A ladder of bounds on the lowest ¹Σg⁺, ³Σu⁺ and ¹Σu⁺ levels of He₂H₃⁵⁺ (line, R = 1.5 bohr)

Two electrons move in the continuum around fixed nuclei: He(1), H(1), H(2), H(3) and He(2) lie on a line in that order, with spacing R, where R = 1.5. In atomic units Ĥ = h₁ + h₂ + 1/r₁₂, with h = −∇²/2 − 2/r_He(1) − 1/r_H(1) − 1/r_H(2) − 1/r_H(3) − 2/r_He(2). Energies omit the nuclear repulsion, 2·1/1.5 + 2·2/1.5 + 1/3 + 2·2/3 + 2·2/4.5 + 4/6 ≈ 7.222. The point group is D∞h, of whose rotations about the z axis only multiples of 45° are used to sort the states. In each of the sectors ¹Σg⁺ (totally symmetric), ³Σu⁺ (transforming like z) and ¹Σu⁺, the levels are E₀ ≤ E₁ ≤ …, with each multiplet counted once. Enclose E₀.

Bounds are rounded outwards (lower ones and ρ down, upper ones up). Percentage gaps come from the printed numbers.

The simplest bound unites the centres. With the hydrogen-like g_A = −∇²/2 − 7/r_A, h = (2/7)g_He(1) + (1/7)g_H(1) + (1/7)g_H(2) + (1/7)g_H(3) + (2/7)g_He(2), so dropping the repulsion and filling each g's shells gives at least −49 for singlets (1s²) and −30.625 for triplets (1s 2s). The states of h below −1.18 are counted by the eigenvalues above 1 of its Birman–Schwinger kernel. Expanding that in 1925 Sturmians, with a bound on the rest, shows that eigenvalue number 24 is at most 0.976, so there are only 23: 5×σg + 4×σu + 3×πu + 2×πg + δg + δu. Gaussian orbitals |i⟩ approximate those, and πg + σg more allow for correlation. Bounds on their residuals prove h ≥ Σ eᵢ|i⟩⟨i| − 1.18(1 − P), where P projects on all 26. These are the main ones used below, with their radius about the centre of charge, their mean inverse distance from each kind of centre (which shows where they sit) and their e:

orbital | √⟨r²⟩ | ⟨1/r_He(1)⟩ | ⟨1/r_H(1)⟩ | ⟨1/r_H(2)⟩ | e
1σg | 2.78 | 0.96 | 0.56 | 0.43 | −3.658
1σu | 2.87 | 1.01 | 0.54 | 0.38 | −3.640
2σg | 1.74 | 0.49 | 0.68 | 1.07 | −3.102
2σu | 2.17 | 0.56 | 0.81 | 0.61 | −2.626

¹Σg⁺ has 6·7/2 (σg⊗σg) + 4·5/2 (σu⊗σu) + 3·4/2 (πu⊗πu) + 3·4/2 (πg⊗πg) + 1·2/2 (δg⊗δg) + 1·2/2 (δu⊗δu) = 45 configurations. ³Σu⁺ has 6·4 (σg⊗σu) + 3·3 (πu⊗πg) + 1·1 (δg⊗δu) = 34 configurations. ¹Σu⁺ has 6·4 (σg⊗σu) + 3·3 (πu⊗πg) + 1·1 (δg⊗δu) = 34 configurations. Without repulsion a configuration has its bare energy, the sum of its e. A state with an electron outside P is only known to lie above −3.658 − 1.18 = −4.838, a ceiling on every bound from these orbitals. Bazley's projection restores part of the repulsion: by Cauchy–Schwarz, 1/r₁₂ is at least the operator that is (Q r₁₂ Q)⁻¹ on a set Q of configurations and 0 elsewhere, so that replacement lowers every level.

Alone in Q, a configuration is lifted by 1/⟨r₁₂⟩, which is less than its true ⟨1/r₁₂⟩, while the others stay at their bare energies. The lowest few are:

sector | configuration | bare | ⟨r₁₂⟩ | bare + 1/⟨r₁₂⟩ | ⟨1/r₁₂⟩
¹Σg⁺ | (1σg)² | −3.658 − 3.658 = −7.316 | 3.282 | −7.01 | 0.637
¹Σg⁺ | (1σu)² | −3.640 − 3.640 = −7.280 | 3.348 | −6.98 | 0.671
¹Σg⁺ | 1σg 2σg | −3.658 − 3.102 = −6.760 | 2.850 | −6.41 | 0.555
¹Σg⁺ | 1σu 2σu | −3.640 − 2.626 = −6.266 | 3.050 | −5.94 | 0.589
³Σu⁺ | 1σg 1σu | −3.658 − 3.640 = −7.298 | 5.377 | −7.11 | 0.195
³Σu⁺ | 1σu 2σg | −3.640 − 3.102 = −6.742 | 3.249 | −6.43 | 0.373
³Σu⁺ | 1σg 2σu | −3.658 − 2.626 = −6.284 | 3.182 | −5.97 | 0.417
³Σu⁺ | 2σg 2σu | −3.102 − 2.626 = −5.728 | 3.014 | −5.40 | 0.413
¹Σu⁺ | 1σg 1σu | −3.658 − 3.640 = −7.298 | 1.258 | −6.50 | 1.11
¹Σu⁺ | 1σu 2σg | −3.640 − 3.102 = −6.742 | 2.877 | −6.39 | 0.516
¹Σu⁺ | 1σg 2σu | −3.658 − 2.626 = −6.284 | 2.996 | −5.95 | 0.595
¹Σu⁺ | 2σg 2σu | −3.102 − 2.626 = −5.728 | 1.905 | −5.20 | 0.722

With Q made of all configurations of the lowest orbitals (31 s in all), each sector's first two levels are bounded as follows:

orbitals | size of Q in ¹Σg⁺ | E₀ ≥ | E₁ ≥ | size of Q in ³Σu⁺ | E₀ ≥ | E₁ ≥ | size of Q in ¹Σu⁺ | E₀ ≥ | E₁ ≥
1 | 1 | −7.280 | −7.012 | 0 | −7.298 | −6.742 | 0 | −7.298 | −6.742
2 | 2 | −7.113 | −6.760 | 1 | −7.113 | −6.742 | 1 | −6.742 | −6.504
3 | 4 | −7.109 | −6.538 | 2 | −7.109 | −6.422 | 2 | −6.549 | −6.293
4 | 6 | −7.108 | −6.535 | 4 | −7.108 | −6.405 | 4 | −6.540 | −6.290
7 | 10 | −7.108 | −6.530 | 6 | −7.108 | −6.404 | 6 | −6.537 | −6.285
12 | 17 | −7.108 | −6.525 | 10 | −7.108 | −6.403 | 10 | −6.531 | −6.282
23 | 36 | −7.108 | −6.517 | 27 | −7.107 | −6.402 | 27 | −6.524 | −6.272
25 | 39 | −7.108 | −6.515 | 30 | −7.107 | −6.401 | 30 | −6.522 | −6.271
26 | 45 | −7.108 | −6.515 | 34 | −7.107 | −6.401 | 34 | −6.522 | −6.270

For a normalized ψ of K symmetrized correlated Gaussians, λ = ⟨Ĥ⟩ is an upper bound and r = (Ĥ − λ)ψ is the residual. If λ < ρ ≤ E₁, then (Ĥ − E₀)(Ĥ − ρ) ≥ 0, which gives Temple's E₀ ≥ λ − ‖r‖²/(ρ − λ). Even with half its kinetic energy, h is certified to stay above −7.6. So with T the electrons' kinetic energy and any s > 0, Ĥ + c ≥ (T + s)/2 for c = 15.2 + s/2. Dividing the product by Ĥ + c discounts the residual's short wavelengths, and gives the weighted bound E₀ ≥ λ − μ(ρ + c)/(ρ − λ) for a certified μ ≥ 2⟨r|(T + s)⁻¹|r⟩. Both norms are rounded up far enough to cover the rounding of λ.

¹Σg⁺ has ρ = −6.515, s = 5 and c = 17.7:

K | λ | ‖r‖² | μ | Temple's bound | weighted bound | seconds
4 | −7.044 | 5.44 | 0.0831 | −17.4 | −8.802 | 0.1
8 | −7.090 | 3.40 | 0.0240 | −13.01 | −7.557 | 0.3
16 | −7.1020 | 2.24 | 0.00662 | −10.92 | −7.2282 | 0.7
32 | −7.1048 | 0.923 | 0.00127 | −8.67 | −7.1289 | 1.6
64 | −7.10540 | 0.389 | 0.000152 | −7.765 | −7.10828 | 4.9
128 | −7.105463 | 0.134 | 1.26×10⁻⁵ | −7.333 | −7.105702 | 17
256 | −7.1054682 | 0.0673 | 1.18×10⁻⁶ | −7.220 | −7.1054906 | 63

In the last row ρ − λ = 0.5904682, so the weighted bound subtracts 1.18×10⁻⁶·11.185/0.5904682 ≤ 0.0000224.

³Σu⁺ has ρ = −6.401, s = 5 and c = 17.7:

K | λ | ‖r‖² | μ | Temple's bound | weighted bound | seconds
4 | −7.044 | 5.44 | 0.0831 | −15.51 | −8.505 | 0.1
8 | −7.090 | 3.40 | 0.0238 | −12.03 | −7.481 | 0.3
16 | −7.1018 | 2.22 | 0.00646 | −10.27 | −7.2060 | 0.6
32 | −7.1046 | 0.901 | 0.00106 | −8.39 | −7.1217 | 1.5
64 | −7.10510 | 0.359 | 0.000116 | −7.615 | −7.10697 | 5.0
128 | −7.105153 | 0.127 | 8.83×10⁻⁶ | −7.286 | −7.105295 | 16
256 | −7.1051564 | 0.0618 | 7.99×10⁻⁷ | −7.1930 | −7.1051693 | 61

In the last row ρ − λ = 0.7041564, so the weighted bound subtracts 7.99×10⁻⁷·11.299/0.7041564 ≤ 0.0000129.

¹Σu⁺ has ρ = −6.27, s = 5 and c = 17.7:

K | λ | ‖r‖² | μ | Temple's bound | weighted bound | seconds
4 | −6.327 | 5.09 | 0.174 | −95.7 | −41.219 | 0.1
8 | −6.429 | 3.88 | 0.0856 | −30.9 | −12.583 | 0.3
16 | −6.470 | 2.99 | 0.0320 | −21.5 | −8.299 | 0.6
32 | −6.484 | 1.50 | 0.00723 | −13.50 | −6.871 | 1.3
64 | −6.4876 | 0.685 | 0.00110 | −9.64 | −6.5454 | 4.3
128 | −6.48812 | 0.299 | 0.000113 | −7.86 | −6.49405 | 15
256 | −6.488172 | 0.0988 | 9.49×10⁻⁶ | −6.942 | −6.488670 | 60

In the last row ρ − λ = 0.218172, so the weighted bound subtracts 9.49×10⁻⁶·11.43/0.218172 ≤ 0.000498.

Here are the lower bounds together. In brackets is each one's gap to the best upper bound, relative to the ionization energy (the ion's ground energy, from a separate trial function, less this level's upper bound: −3.657 + 7.105 = 3.448 for ¹Σg⁺, −3.657 + 7.105 = 3.448 for ³Σu⁺, −3.657 + 6.488 = 2.831 for ¹Σu⁺).

method | ¹Σg⁺ | ³Σu⁺ | ¹Σu⁺
united centres | −49 (1215%) | −30.625 (682%) | −49 (1502%)
bare | −7.316 (6.1%) | −7.298 (5.6%) | −7.298 (29%)
Bazley, one configuration | −7.280 (5.1%) | −7.113 (0.23%) | −6.742 (9.0%)
Bazley, 26 orbitals | −7.108 (0.073%) | −7.107 (0.053%) | −6.522 (1.2%)
Temple | −7.220 (3.3%) | −7.1930 (2.5%) | −6.942 (16%)
weighted | −7.1054906 (0.00065%) | −7.1051693 (0.00037%) | −6.488670 (0.018%)
E₀ ∈ | [−7.1054906, −7.1054682] | [−7.1051693, −7.1051564] | [−6.488670, −6.488172]

³Σu⁺ − ¹Σg⁺ is in [0.0002989, 0.0003342], and the first row whose bound on ³Σu⁺ proves that order is "weighted". ¹Σu⁺ − ¹Σg⁺ is in [0.6167982, 0.6173186], and the first row whose bound on ¹Σu⁺ proves that order is "Bazley, one configuration". Adding at least 7.222 for the centres puts ¹Σg⁺ above 0.116, at least 4.116 above separated ground-state He⁺ + He⁺ + H⁺ + H⁺ + H⁺ (−2 − 2 = −4). Adding at least 7.222 for the centres puts ³Σu⁺ above 0.116, at least 4.116 above separated ground-state He⁺ + He⁺ + H⁺ + H⁺ + H⁺. The lowest triplet is ³Σu⁺, as the same methods give ³Σg⁺ ≥ −6.422, ³Πu ≥ −5.458, ³Πg ≥ −5.446 and at least −4.849 in every other sector. The last trial functions have these means, which are not bounds (Σ runs over the electrons, and equivalent centres are averaged):

state | kinetic energy | r₁₂ | 1/r₁₂ | Σ1/r_He(1) | Σ1/r_H(1) | Σ1/r_H(2)
¹Σg⁺ | 3.644 | 5.48 | 0.189 | 2.002 | 1.076 | 0.778
³Σu⁺ | 3.649 | 5.48 | 0.189 | 2.004 | 1.075 | 0.776
¹Σu⁺ | 2.772 | 2.81 | 0.477 | 1.482 | 1.236 | 1.338